One hole at infinite repulsion on a graph of five sites and five bonds

Four electrons, at most one to a site, move with the hopping T for each spin, whose one-particle matrix is also called T. For this Hamiltonian H, enclose the lowest eigenvalue E₀, and compare it with the fully polarized states, for
  (a) T = (c₁†c₂ + c₁†c₃ + 2c₂†c₄ + 2c₃†c₄ + c₄†c₅ + h.c.)
  (b) T = (c₁†c₂ + c₁†c₃ + 2c₂†c₄ + c₃†c₄ + 3c₄†c₅ + h.c.)
  (c) T = (c₁†c₂ + c₁†c₃ + 3c₂†c₄ + 3c₃†c₄ + c₄†c₅ + h.c.)
  (d) T = (c₁†c₂ + c₁†c₃ + c₂†c₄ + c₃†c₄ + c₄†c₅ + h.c.)

Bounds are rounded outwards (lower ones down, upper ones up). Percentages come from the rounded numbers as printed.

(a) Split a state by the hole's site. Each hop maps one part unitarily onto another, so by Cauchy–Schwarz the energy is at least that of one particle whose amplitudes are the parts' norms, with every hopping negative (Nagaoka). For a positive vector, the least ratio of image to vector bounds that matrix from below. The negative hoppings map (6, 9, 9, 12, 4) to (−18, −30, −30, −40, −12), so E₀ ≥ −10/3 ≥ −3.3334.

Among polarized electrons the hole moves with −T. Here −T already has only negative hoppings, so a polarized state is a ground state. The amplitudes (3, 5, 5, 7, 2) go to (−10, −17, −17, −22, −7), and ⟨H⟩ = −368/112 = −23/7 ≤ −3.2857.

Hence −3.3334 ≤ E₀ ≤ −3.2857, a gap of 1.5% of the trial energy's depth below the spectrum's mean (at 0). Numerically (uncertified) E₀ ≈ −3.2886, so the lower bound has 94% of the slack.

(b) The negative hoppings map (6, 14, 8, 24, 19) to (−22, −54, −30, −93, −72), so E₀ ≥ −31/8 = −3.875.

Here −T already has only negative hoppings, so a polarized state is a ground state. The amplitudes (2, 5, 3, 9, 7) go to (−8, −20, −11, −34, −27), and ⟨H⟩ = −644/168 = −23/6 ≤ −3.8333.

Hence −3.875 ≤ E₀ ≤ −3.8333, a gap of 1.1% of the trial energy's depth below the spectrum's mean (at 0). Numerically E₀ ≈ −3.8351, so the lower bound has 96% of the slack.

(c) The negative hoppings map (7, 16, 16, 22, 5) to (−32, −73, −73, −101, −22), so E₀ ≥ −101/22 ≥ −4.5910.

Here −T already has only negative hoppings, so a polarized state is a ground state. The amplitudes (3, 6, 6, 8, 2) go to (−12, −27, −27, −38, −8), and ⟨H⟩ = −680/149 ≤ −4.5637.

Hence −4.5910 ≤ E₀ ≤ −4.5637, a gap of 0.60% of the trial energy's depth below the spectrum's mean (at 0). Numerically E₀ ≈ −4.5721, so the lower bound has 69% of the slack.

(d) The negative hoppings map (13, 14, 14, 17, 8) to (−28, −30, −30, −36, −17), so E₀ ≥ −28/13 ≥ −2.1539.

Here −T already has only negative hoppings, so a polarized state is a ground state. The amplitudes (5, 5, 5, 6, 3) go to (−10, −11, −11, −13, −6), and ⟨H⟩ = −256/120 = −32/15 ≤ −2.1333.

Hence −2.1539 ≤ E₀ ≤ −2.1333, a gap of 0.97% of the trial energy's depth below the spectrum's mean (at 0). Numerically E₀ ≈ −2.1358, so the lower bound has 88% of the slack.